Four particles of charge −1 and two of charge 2 in a parabolic dot, at coupling 0.12

In the 3D continuum and in oscillator units, H = Σ (pᵢ² + rᵢ²)/2 + 0.12Σ qᵢqⱼ/rᵢⱼ, with each pair counted once, q = −1 for four particles and q = 2 for two, and no exchange symmetry imposed. Bound the lowest energy E.

Final and intermediate bounds are rounded outwards (lower ones down, upper ones up). Gaps come from the printed numbers.

1. Hall and Post's identity. Σ pᵢ² = ((Σ pᵢ)² + Σ (pᵢ − pⱼ)²)/6, and the same holds for positions. A pair has r = rᵢⱼ, −i∇ = (pᵢ − pⱼ)/2 and g = 3qᵢqⱼ times the coupling. H is the centre of mass, at 3/2, plus 1/3 of a sum over pairs of h = −∇² + r²/4 + g/r, with g = 0.36 for six −− pairs, 1.44 for one ++ pair and −0.72 for eight +− pairs. Replacing each h by its lowest level bounds E from below. That is an s level, so only s levels count here. At g = 0 the first two are 3/2 and 7/2. In the first, ⟨1/r⟩ = √(2/π), which is between 0.79788 and 0.79789, ⟨r⟩ is twice that, and 1/r has the variance 1 − 2/π < 0.3634.

2. Shared kinetic energy and Bazley. An attraction can take a share t of the kinetic energy, which makes a hydrogen atom at −g²/(4t) and leaves an oscillator scaled by √(1 − t). By Cauchy–Schwarz, a repulsion lifts the lowest level by at least g/⟨r⟩, up to the next s level (Bazley).
g = 0.36: h ≥ 1.5 + min(0.36/(2·0.79789), 2) ≥ 1.72559
g = 1.44: h ≥ 1.5 + min(1.44/(2·0.79789), 2) ≥ 2.40238
g = −0.72: h ≥ 1.5·√0.63 − 0.72²/(4·0.37) ≥ 0.84031
So E ≥ 3/2 + 2·1.72559 + (1/3)·2.40238 + (8/3)·0.84031 = 7.9928.

3. Temple's inequality. In the ground state at g = 0, h has the mean 3/2 + g√(2/π) and the variance g²(1 − 2/π). If the mean is below the second s level, the lowest is at least mean − variance/(second − mean). A repulsion only raises levels, and for an attraction, Weyl's inequality bounds the second s level by the oscillator's second plus the atom's first.
g = 0.36: the second s level is at least 3.5, and the mean is between 1.78723 and 1.78724, so h ≥ 1.78723 − 0.3634·0.36²/(3.5 − 1.78724) ≥ 1.75973.
g = 1.44: the second s level is at least 3.5, and the mean is between 2.64895 and 2.64896, so h ≥ 2.64895 − 0.3634·1.44²/(3.5 − 2.64896) ≥ 1.76350, and step 2's value stays.
g = −0.72: the second s level is at least 3.5·√0.75 − 0.72²/(4·0.25) ≥ 2.512, and the mean is between 0.92552 and 0.92553, so h ≥ 0.92552 − 0.3634·0.72²/(2.512 − 0.92553) ≥ 0.80677, and step 2's value stays.
So E ≥ 3/2 + 2·1.75973 + (1/3)·2.40238 + (8/3)·0.84031 ≥ 8.0610.

4. A squeezed Gaussian. Any state's mean energy bounds E from above. Take the ground state without charges, and multiply the variance of each relative (Jacobi) mode by some u, which makes its energy 0.75(u + 1/u). A pair whose variance is multiplied by s has ⟨1/r⟩ = √(2/π)/√s. A like pair has its group's factor. The variance of a +− pair comes from each particle's offset from its group's centre, with the share (n − 1)/(2n) for a group of n, and the rest from the centres' separation. Take u = 1 for the three modes within the negative charges, 1 for the mode within the positive charges and 0.84 for the motion of one sign against the other. A +− pair's variance is then multiplied by 3/8 + 1/4 + (3/8)·0.84 = 0.94.
The relative oscillators give 0.75·(3·(1 + 1) + 1 + 1 + 0.84 + 1/0.84) ≤ 7.52286, and the charges 0.12·√(2/π)·(6 + 4 − 16/√0.94) ≤ −0.62261. So E ≤ 3/2 + 7.52286 − 0.62261 ≤ 8.4003.

Result: 8.0610 ≤ E ≤ 8.4003. Relative to the attraction in the free ground state, 8·0.24·√(2/π) ≈ 1.53, the gaps are 26.6% (shared kinetic energy and Bazley) and 22.2% (Temple). So the charges lower the energy from 9.

Second case. H = Σ (pᵢ² + rᵢ²)/2 + 0.17Σ qᵢqⱼ/rᵢⱼ, with each pair counted once, q = −1 for four particles and q = 2 for two, and no exchange symmetry imposed.

1. Hall and Post's identity. H is the centre of mass, at 3/2, plus 1/3 of a sum over pairs of h = −∇² + r²/4 + g/r, with g = 0.51 for six −− pairs, 2.04 for one ++ pair and −1.02 for eight +− pairs.

2. Shared kinetic energy and Bazley.
g = 0.51: h ≥ 1.5 + min(0.51/(2·0.79789), 2) ≥ 1.8195
g = 2.04: h ≥ 1.5 + min(2.04/(2·0.79789), 2) ≥ 2.7783
g = −1.02: h ≥ 1.5·√0.5 − 1.02²/(4·0.5) ≥ 0.5404
So E ≥ 3/2 + 2·1.8195 + (1/3)·2.7783 + (8/3)·0.5404 ≥ 7.506.

3. Temple's inequality.
g = 0.51: the second s level is at least 3.5, and the mean is between 1.9069 and 1.9070, so h ≥ 1.9069 − 0.3634·0.51²/(3.5 − 1.9070) ≥ 1.8475.
g = 2.04: the second s level is at least 3.5, and the mean is between 3.1276 and 3.1277, so h ≥ 3.1276 − 0.3634·2.04²/(3.5 − 3.1277) ≥ −0.9346, and step 2's value stays.
g = −1.02: the second s level is at least 3.5·√0.65 − 1.02²/(4·0.35) ≥ 2.078, and the mean is between 0.6861 and 0.6862, so h ≥ 0.6861 − 0.3634·1.02²/(2.078 − 0.6862) ≥ 0.4144, and step 2's value stays.
So E ≥ 3/2 + 2·1.8475 + (1/3)·2.7783 + (8/3)·0.5404 ≥ 7.562.

4. A squeezed Gaussian. Take u = 1 for the three modes within the negative charges, 1 for the mode within the positive charges and 0.8 for the motion of one sign against the other. A +− pair's variance is then multiplied by 3/8 + 1/4 + (3/8)·0.8 = 0.925.
The relative oscillators give 0.75·(3·(1 + 1) + 1 + 1 + 0.8 + 1/0.8) = 7.5375, and the charges 0.17·√(2/π)·(6 + 4 − 16/√0.925) ≤ −0.9001. So E ≤ 3/2 + 7.5375 − 0.9001 ≤ 8.138.

Result: 7.562 ≤ E ≤ 8.138. Relative to the attraction in the free ground state, 8·0.34·√(2/π) ≈ 2.17, the gaps are 29.1% (shared kinetic energy and Bazley) and 26.5% (Temple). So the charges lower the energy from 9.

Third case. H = Σ (pᵢ² + rᵢ²)/2 + 0.23Σ qᵢqⱼ/rᵢⱼ, with each pair counted once, q = −1 for four particles and q = 2 for two, and no exchange symmetry imposed.

1. Hall and Post's identity. H is the centre of mass, at 3/2, plus 1/3 of a sum over pairs of h = −∇² + r²/4 + g/r, with g = 0.69 for six −− pairs, 2.76 for one ++ pair and −1.38 for eight +− pairs.

2. Shared kinetic energy and Bazley.
g = 0.69: h ≥ 1.5 + min(0.69/(2·0.79789), 2) ≥ 1.9323
g = 2.76: h ≥ 1.5 + min(2.76/(2·0.79789), 2) ≥ 3.2295
g = −1.38: h ≥ 1.5·√0.4 − 1.38²/(4·0.6) ≥ 0.1551
So E ≥ 3/2 + 2·1.9323 + (1/3)·3.2295 + (8/3)·0.1551 ≥ 6.854.

3. Temple's inequality.
g = 0.69: the second s level is at least 3.5, and the mean is between 2.0505 and 2.0506, so h ≥ 2.0505 − 0.3634·0.69²/(3.5 − 2.0506) ≥ 1.9311, and step 2's value stays.
g = 2.76: the second s level is at least 3.5, and the mean is between 3.7021 and 3.7022, which is too weak for Temple's inequality, so step 2's value stays.
g = −1.38: the second s level is at least 3.5·√0.55 − 1.38²/(4·0.45) ≥ 1.537, and the mean is between 0.3989 and 0.3990, so h ≥ 0.3989 − 0.3634·1.38²/(1.537 − 0.3990) ≥ −0.2093, and step 2's value stays.
So Temple's inequality gains nothing here.

4. A squeezed Gaussian. Take u = 0.98 for the three modes within the negative charges, 1 for the mode within the positive charges and 0.7 for the motion of one sign against the other. A +− pair's variance is then multiplied by (3/8)·0.98 + 1/4 + (3/8)·0.7 = 0.88.
The relative oscillators give 0.75·(3·(0.98 + 1/0.98) + 1 + 1 + 0.7 + 1/0.7) ≤ 7.5974, and the charges 0.23·√(2/π)·(6/√0.98 + 4 − 16/√0.88) ≤ −1.2837. So E ≤ 3/2 + 7.5974 − 1.2837 ≤ 7.814.

Result: 6.854 ≤ E ≤ 7.814. The gap is 32.7% of the attraction in the free ground state, 8·0.46·√(2/π) ≈ 2.94. So the charges lower the energy from 9.